A quadrilateral in the magnetic field B = 4

The vertices are (0, 0), (2, 0), (4, 1) and (0, 2). Bound the lowest eigenvalue λ₁ of the continuum (−i∇ − A)², with curl A = B and hard walls.

Bounds, including that on |A|, are rounded outwards (lower ones down, upper ones up). Percentages come from the printed bounds.

The flux is 4×5/2π = 3.18 quanta. Take A = B(−0.7y + 0.7, 0.3x − 0.4).

corner | A/B | squared
(0, 0) | (0.7, −0.4) | 0.65
(2, 0) | (0.7, 0.2) | 0.53
(4, 1) | (0, 0.8) | 0.64
(0, 2) | (−0.7, −0.4) | 0.65

So |A| ≤ 0.807B, and by the triangle inequality no √λₙ moves faster than 0.807 per unit of B. If the bound so carried for level n exceeds Ritz value n − 1, Lehmann–Goerisch restores tight lower bounds below n. Each step thus spends at least one level. At B = 0, where Lehmann–Goerisch starts the chain from Liu's bound on a higher level, 4.9589 ≤ λ₁ ≤ 4.9590. Each row carries one bound to the next field, checks it against the Ritz value below it, and encloses λ₁ there.

at the old B | new B | carried bound | Ritz | λ₁
λ₂₁ ≥ 68.57 | 0.34 | (√68.57 − 0.27438)² ≥ 64.10 | λ₂₀ ≤ 63.59 | 4.966 to 4.967
λ₂₀ ≥ 63.08 | 0.4 | (√63.08 − 0.04842)² ≥ 62.31 | λ₁₉ ≤ 61.51 | 4.969 to 4.970
λ₁₉ ≥ 60.99 | 0.44 | (√60.99 − 0.03228)² ≥ 60.48 | λ₁₈ ≤ 59.47 | 4.971 to 4.972
λ₁₈ ≥ 58.99 | 0.62 | (√58.99 − 0.14526)² ≥ 56.77 | λ₁₇ ≤ 56.31 | 4.983 to 4.984
λ₁₇ ≥ 55.83 | 0.86 | (√55.83 − 0.19368)² ≥ 52.97 | λ₁₆ ≤ 52.77 | 5.005 to 5.006
λ₁₆ ≥ 52.57 | 1 | (√52.57 − 0.11298)² ≥ 50.94 | λ₁₅ ≤ 50.50 | 5.022 to 5.023
λ₁₅ ≥ 50.19 | 1.18 | (√50.19 − 0.14526)² ≥ 48.15 | λ₁₄ ≤ 47.64 | 5.047 to 5.048
λ₁₄ ≥ 47.34 | 1.38 | (√47.34 − 0.1614)² ≥ 45.14 | λ₁₃ ≤ 44.84 | 5.079 to 5.080
λ₁₃ ≥ 44.46 | 1.68 | (√44.46 − 0.2421)² ≥ 41.29 | λ₁₂ ≤ 41.05 | 5.137 to 5.138
λ₁₂ ≥ 40.88 | 1.92 | (√40.88 − 0.19368)² ≥ 38.44 | λ₁₁ ≤ 38.24 | 5.191 to 5.192
λ₁₁ ≥ 38.07 | 2.28 | (√38.07 − 0.29052)² ≥ 34.56 | λ₁₀ ≤ 34.41 | 5.286 to 5.287
λ₁₀ ≥ 34.21 | 2.36 | (√34.21 − 0.06456)² ≥ 33.45 | λ₉ ≤ 33.17 | 5.309 to 5.310
λ₉ ≥ 33.13 | 2.7 | (√33.13 − 0.27438)² ≥ 30.04 | λ₈ ≤ 29.87 | 5.416 to 5.417
λ₈ ≥ 29.81 | 3.2 | (√29.81 − 0.4035)² ≥ 25.56 | λ₇ ≤ 25.41 | 5.597 to 5.598
λ₇ ≥ 25.32 | 3.46 | (√25.32 − 0.20982)² ≥ 23.25 | λ₆ ≤ 23.05 | 5.703 to 5.704
λ₆ ≥ 23.02 | 3.94 | (√23.02 − 0.38736)² ≥ 19.45 | λ₅ ≤ 19.29 | 5.917 to 5.918
λ₅ ≥ 19.26 | 4 | (√19.26 − 0.04842)² ≥ 18.83 | λ₄ ≤ 17.19 | 5.94607 to 5.94611

After 17 steps with 676 quintic functions (3.2 s), 5.94607 ≤ λ₁ ≤ 5.94611, a width of 0.0041% of the magnetic shift, which is about 5.94611 − 4.9589 = 0.98721. Also 8.785 ≤ λ₂ ≤ 8.786 and 12.75 ≤ λ₃ ≤ 12.76. The Landau bound λ₁ ≥ B reaches 67% of λ₁, and the diamagnetic bound, which is the field-free 4.9589, reaches 83%. Uncertified, the field-free state has the position covariance C ≈ [0.244, −0.0175; −0.0175, 0.0929], so its shift B² det C/tr C ≈ 1.06 in the best linear gauge is 1.07 times the true one.